The lowest band of a two-dimensional electron in a reversing magnetic field

H = −∂²/∂x² + (−i∂/∂y − A(x))² acts in the continuum plane. The field B = A′ is 2 for x < 0, −2 for 0 < x < 0.5, 2 for 0.5 < x < 1 and 1 for x > 1, and A(0) = 0. Enclose E, the bottom of the spectrum.

Bounds are rounded outwards (lower ones down, upper ones up), and the least values of G and the parabolas' minima are rounded down. Gaps come from the printed numbers.

Here A = 2x, −2x, 2x − 2 and x − 1 in turn. For ψ = e^(iky)f(x), the potential for f is (A − k)², with lowest level E(k). The commutator of the two velocities gives H ≥ B ≥ −2. Keeping some kinetic energy, H ≥ −0.51∂²/∂x² + 0.7B, a potential with steps 1.4, −1.4, 1.4 and 0.7 whose spectrum starts above 0.614.

From above, take f = 15 + 4x − 4x² on −1.5 < x < 2.5, and 0 elsewhere.
x | ∫f² | ∫f′² | ∫Af² | ∫A²f²
−1.5 to 0 | 1503/10 | 168 | −2619/20 | 12069/70
0 to 0.5 | 3683/30 | 8/3 | −3761/60 | 8849/210
0.5 to 1 | 3683/30 | 8/3 | −3761/60 | 8849/210
1 to 2.5 | 1503/10 | 168 | 2619/40 | 12069/280
The best k is ⟨A⟩ ≈ −0.3494, with energy 0.6250 + 0.5489 − 0.1221, so E ≤ 1.052.

At k = −0.3, for any continuous F, expanding ∫(f′ + Ff)² ≥ 0 bounds E(k) by the least of G = F′ − F² + (A + 0.3)².
x | F | G | least
below −1 | −0.16 + 1.8x | 1.8644 + 1.776x + 0.76x² | 0.826
−1 to −0.75 | −0.24 + 1.72x | 1.7524 + 2.0256x + 1.0416x² | 0.767
−0.75 to −0.5 | −0.27 + 1.68x | 1.6971 + 2.1072x + 1.1776x² | 0.779
−0.5 to −0.25 | −0.35 + 1.52x | 1.4875 + 2.264x + 1.6896x² | 0.777
−0.25 to 0 | −0.42 + 1.24x | 1.1536 + 2.2416x + 2.4624x² | 0.747
0 to 0.25 | −0.42 + 0.88x | 0.7936 − 0.4608x + 3.2256x² | 0.777
0.25 to 0.5 | −0.39 + 0.76x | 0.6979 − 0.6072x + 3.4224x² | 0.760
0.5 to 0.75 | −0.39 + 0.76x | 3.4979 − 6.2072x + 3.4224x² | 0.767
0.75 to 1 | −0.45 + 0.84x | 3.5275 − 6.044x + 3.2944x² | 0.755
1 to 1.25 | −0.45 + 0.84x | 1.1275 − 0.644x + 0.2944x² | 0.775
1.25 to 1.5 | −0.4 + 0.8x | 1.13 − 0.76x + 0.36x² | 0.742
1.5 to 1.75 | −0.34 + 0.76x | 1.1344 − 0.8832x + 0.4224x² | 0.760
1.75 to 2 | −0.13 + 0.64x | 1.1131 − 1.2336x + 0.5904x² | 0.762
above 2 | −0.85 + x | 0.7675 + 0.3x | 1.367
So E(−0.3) ≥ 0.742, against an uncertified estimate of 0.880.

Outside −5 ≤ k ≤ 4, |A − k| ≥ 4 for 0 ≤ x ≤ 1. Any zero of A − k then has 2.5 magnetic lengths of uniform field on each side. Cut out with Neumann ends, that oscillator starts above 0.98|B|, and the potential is higher everywhere else, so E(k) ≥ 0.98. In between, E(k) − k² is a minimum of functions linear in k, so it's concave and lies above its chords. Fine step potentials bound E(k) at each node:
k | E(k) ≥ | parabola below E back to the last node (rounded) | its minimum
−5 | 1.999 | – | –
−3.5 | 1.998 | k² + 8.49933333k + 19.49566667 | 1.435 at −4.25
−2 | 1.829 | k² + 5.3873k + 8.6037 | 1.347 at −2.69
−0.8 | 0.996 | k² + 2.1058k + 2.0407 | 0.932 at −1.05
−0.4 | 0.883 | k² + 0.9175k + 1.0900 | 0.879 at −0.46
−0.3 | 0.880 | k² + 0.6700k + 0.9910 | 0.878 at −0.34
0 | 0.911 | k² + 0.4033k + 0.9110 | 0.870 at −0.20
0.4 | 0.988 | k² − 0.2075k + 0.9110 | 0.900 at 0.10
1 | 1.021 | k² − 1.3450k + 1.3660 | 0.913 at 0.67
1.5 | 1.008 | k² − 2.5260k + 2.5470 | 0.951 at 1.26
2 | 1.001 | k² − 3.5140k + 4.0290 | 0.941 at 1.76
2.5 | 1.000 | k² − 4.5020k + 6.0050 | 0.937 at 2.25
3 | 0.999 | k² − 5.5020k + 8.5050 | 0.936 at 2.75
3.5 | 0.999 | k² − 6.5000k + 11.4990 | 0.936 at 3.25
4 | 0.999 | k² − 7.5000k + 14.9990 | 0.936 at 3.75
The weakest stretch, −0.3 to 0, gives E ≥ 0.870.

Finite elements at k = −0.304 give E ≤ 0.88011. Adding nodes where the bound is weakest, with each E(k) bounded to five places:
nodes | weakest k | lower | gap/max abs(B) | seconds
2 | −0.44 | −19 | 9.9 | 0.7
4 | 1.99 | −3.1 | 2.0 | 1
7 | 3.00 | 0.00 | 0.44 | 2
11 | 2.50 | 0.75 | 0.065 | 3
16 | −0.33 | 0.8790 | 5.6e-4 | 4
19 | −0.29 | 0.87996 | 7.5e-5 | 5
With 19 nodes, the parabolas stay above the unrounded upper bound outside [−0.33, −0.27], so any minimizing k lies there.

At k = −0.304, ⟨x⟩ ≈ 0.56, ⟨(A − k)²⟩ ≈ 0.388 and E″ ≈ 0.82, and the regions hold 0.2278, 0.2462, 0.2509 and 0.2751 of the state (uncertified). The band dips at least 0.119 below the bulk Landau level 1.